Choosing moments to bound the energy of the anion of 3-aminoacrolein in the extended Hubbard model

The neutral parent is C₃H₅NO, with the SMILES NC=CC=O. Its five heavy atoms, numbered in that order, have one π orbital each, and the four bonds are 1–2–3–4–5. The Hamiltonian is H = −t Σ hᵢⱼ + Σ εᵢnᵢ + U Σ nᵢ↑nᵢ↓ + V Σ (nᵢ − zᵢ)(nⱼ − zⱼ), where hᵢⱼ = Σσ (c†ᵢσ cⱼσ + h.c.) hops along a bond. Here t = 1, U = 6 and V = 1.5 on the bonds, so energies are in units of t. The site energy εᵢ is −4.5 on nitrogen 1, −1 on oxygen 5, and 0 elsewhere. The core charge zᵢ is 2 on atom 1, and 1 elsewhere.

E₀ is the lowest energy of this finite lattice model with seven π electrons. Which of 10 families of constraints raise a lower bound on it most cheaply?

Bounds are rounded outwards (lower ones down, upper ones up). Unless stated otherwise, gaps and percentages come from the printed numbers.

The Hückel levels are −4.722, −1.863, −0.916, 0.436 and 1.565, so seven free electrons leave an open shell, with one in the orbital at 0.436, at a total of −14.57. With the interaction, the best determinant found gives E₀ ≤ −0.88847, and a numerical eigenvector of spin 1/2 over 50 determinants gives E₀ ≤ −1.24318. Their difference, 0.35471, serves as the correlation energy.

A ground state chosen with total Sᶻ = ½ makes the matrix ⟨A†B⟩ positive semidefinite for A, B in any list of operators, and has ⟨A†(Σnᵢ − 7)⟩ = ⟨A†(Sᶻ − ½)⟩ = 0, so the least ⟨H⟩ under these conditions is a lower bound. The first list has 1, cᵢσ, nᵢ, nᵢ↑nᵢ↓, cᵢ↑cᵢ↓, the spins Sᵢ and their adjoints. Operators that lead to an impossible sector are set to annihilate the state. There are 145 unknown moments, and the bound is −2.96623. No state has the optimal moments found. They make atom 3 empty, single and double with probabilities p₀ = 0.000, p₁ = 0.909 and p₂ = 0.091, for which Cauchy–Schwarz limits √(⟨h₂₃⟩² + ⟨h₃₄⟩²) to √(8p₁)(√p₀ + √p₂) = 0.81, yet they have √(1.417² + 1.191²) = 1.85.

At atom 2 the equations of motion are
  [c₂↑, H] = −c₁↑ − c₃↑ + 6n₂↓c₂↑ + φc₂↑,
  [n₂↓c₂↑, H] = 6n₂↓c₂↑ + φn₂↓c₂↑ − (n₂↓c₁↑ − S⁻₂c₁↓ + c†₁↓c₂↑c₂↓) − (n₂↓c₃↑ − S⁻₂c₃↓ + c†₃↓c₂↑c₂↓),
where φ = 1.5(n₁ − 2) + 1.5(n₃ − 1) is the potential of the other atoms.
They suggest some of these 10 candidates, each taken together with adjoints, spin-rotated images and i ↔ j:
- Hubbard operators: nᵢ↓cᵢ↑ on the 5 atoms
- bond hops: c†ᵢσ cⱼσ′ on the 4 bonds
- bond pairs: cᵢσ cⱼσ′ on the 4 bonds
- spin-dressed electrons: Sᶻᵢcⱼ↑ + S⁻ᵢcⱼ↓ on the 4 bonds
- pair-dressed holes: c†ⱼ↓cᵢ↑cᵢ↓ on the 4 bonds
- exchange operators: Sᵢ·Sⱼ on the 4 bonds
- assisted hops: Σσ (nᵢ,−σ − ½)c†ᵢσ cⱼσ on the 4 bonds
- distant spin dressings: Sᶻᵢcₖ↑ + S⁻ᵢcₖ↓ on the 3 pairs i, k two bonds apart
- three-site operators: the spin-½ parts of c†cc, one factor per atom, on the 3 connected triples
- three-site density matrices: ρ ⪰ 0 on the 3 connected triples

Each round tries every candidate left. The table gives the share of the remaining gap that it closes, and in brackets the moments that it adds. Of those that close at least 2% and a third of the round's largest share, the best per added moment is kept. A row ends when its family is kept. We stop after six rounds. Figures for sets whose bounds aren't printed use unrounded values.

candidate | round 1 | round 2 | round 3 | round 4 | round 5 | round 6
Hubbard operators | 52% (60)
bond hops | 86% (172) | 71% (156) | 71% (138)
bond pairs | 62% (76) | 34% (60)
spin-dressed electrons | 0.3% (123) | 26% (147) | 10% (138) | 11% (120) | 9% (108) | 4% (72)
pair-dressed holes | 39% (100) | 13% (132) | 4% (114) | 1% (108) | 9% (90) | 0% (72)
exchange operators | <0.1% (42) | 0% (42) | 3% (42) | 10% (66) | 29% (90) | 41% (45)
assisted hops | 54% (153) | 39% (126) | 48% (123) | 66% (192)
distant spin dressings | 0.1% (79) | 7% (97) | 3% (97) | 1% (77) | 2% (77) | 0% (65)
three-site operators | 0% (314) | 8% (404) | 19% (362) | 16% (284) | 17% (270) | 15% (222)
three-site density matrices | 98% (537) | 97% (495) | 96% (465) | 88% (411) | 93% (327)

round | added | moments | largest block | seconds for the kept set | E₀ ≥ | gap/correlation energy
1 | Hubbard operators | 205 | 14 | 0.1 | −2.07315 | 234%
2 | bond pairs | 265 | 14 | 0.1 | −1.78981 | 154%
3 | bond hops | 403 | 30 | 0.3 | −1.40290 | 45%
4 | assisted hops | 595 | 46 | 0.7 | −1.29697 | 15%
5 | three-site density matrices | 922 | 46 | 8.2 | −1.24710 | 1.1%
6 | exchange operators | 967 | 50 | 9.8 | −1.24550 | 0.65%

The spin-dressed electrons work together with the Hubbard operators: they raise the bound by 0.005 in round 1, but by 0.217 in round 2. Once the Hubbard operators are in, the gain from pair-dressed holes falls from 0.665 to 0.109. Leaving one family out of the final set multiplies its gap by 1.00 (Hubbard operators), 1.00 (bond pairs), 6.1 (bond hops), 7.2 (assisted hops), 17 (three-site density matrices) and 1.69 (exchange operators).

Here are some uncertified moments of the optima found, beside the trial state's. Some spin correlations are left out.

moment | round 1 | round 2 | round 6 | trial state
⟨n₁⟩ | 1.948 | 1.940 | 1.940 | 1.940
⟨n₂⟩ | 1.265 | 1.230 | 1.143 | 1.143
⟨n₃⟩ | 1.225 | 1.197 | 1.187 | 1.187
⟨n₄⟩ | 1.182 | 1.165 | 1.150 | 1.149
⟨n₅⟩ | 1.380 | 1.468 | 1.580 | 1.580
⟨n₁↑n₁↓⟩ | 0.948 | 0.940 | 0.940 | 0.940
⟨n₂↑n₂↓⟩ | 0.287 | 0.248 | 0.170 | 0.169
⟨n₃↑n₃↓⟩ | 0.266 | 0.249 | 0.246 | 0.246
⟨n₄↑n₄↓⟩ | 0.250 | 0.248 | 0.241 | 0.241
⟨n₅↑n₅↓⟩ | 0.384 | 0.473 | 0.585 | 0.585
⟨h₁₂⟩ | 0.387 | 0.427 | 0.449 | 0.446
⟨h₂₃⟩ | 1.146 | 0.988 | 0.949 | 0.949
⟨h₃₄⟩ | 1.013 | 1.156 | 1.101 | 1.100
⟨h₄₅⟩ | 1.211 | 1.071 | 1.063 | 1.064
⟨S₁·S₂⟩ | – | – | −0.003 | −0.003
⟨S₂·S₃⟩ | – | – | −0.283 | −0.284
⟨S₃·S₄⟩ | – | – | −0.259 | −0.258
⟨S₄·S₅⟩ | – | – | −0.117 | −0.117

The mean occupations per one-electron orbital, each rounded on its own, are:

level | round 1 | round 2 | round 6 | trial state
−4.722 | 1.996 | 1.994 | 1.995 | 1.995
−1.863 | 1.961 | 1.888 | 1.912 | 1.915
−0.916 | 1.798 | 1.871 | 1.845 | 1.841
0.436 | 0.998 | 1.013 | 1.019 | 1.017
1.565 | 0.247 | 0.233 | 0.229 | 0.231

With the multipliers checked in interval arithmetic, the families kept give −1.24550 ≤ E₀ ≤ −1.24318. For other values of V, here is the bracket with the first list and Hubbard operators, and the share of it that one more family closes.

V | 0 | 0.75 | 3 | 6
E₀ ≤ | −0.912 | −1.050 | −1.961 | −6.020
E₀ ≥ | −1.314 | −1.644 | −3.480 | −8.742
bond hops | 56% | 67% | 79% | 68%
bond pairs | 10% | 42% | 37% | 66%
spin-dressed electrons | 81% | 49% | 10% | 14%
pair-dressed holes | 38% | 25% | 2% | 5%
exchange operators | 0% | 0% | 0% | 0.3%
assisted hops | 54% | 52% | 21% | 25%
distant spin dressings | 28% | 16% | 3% | 3%
three-site operators | 17% | 12% | 9% | 24%
three-site density matrices | 98% | 98% | 96% | 99%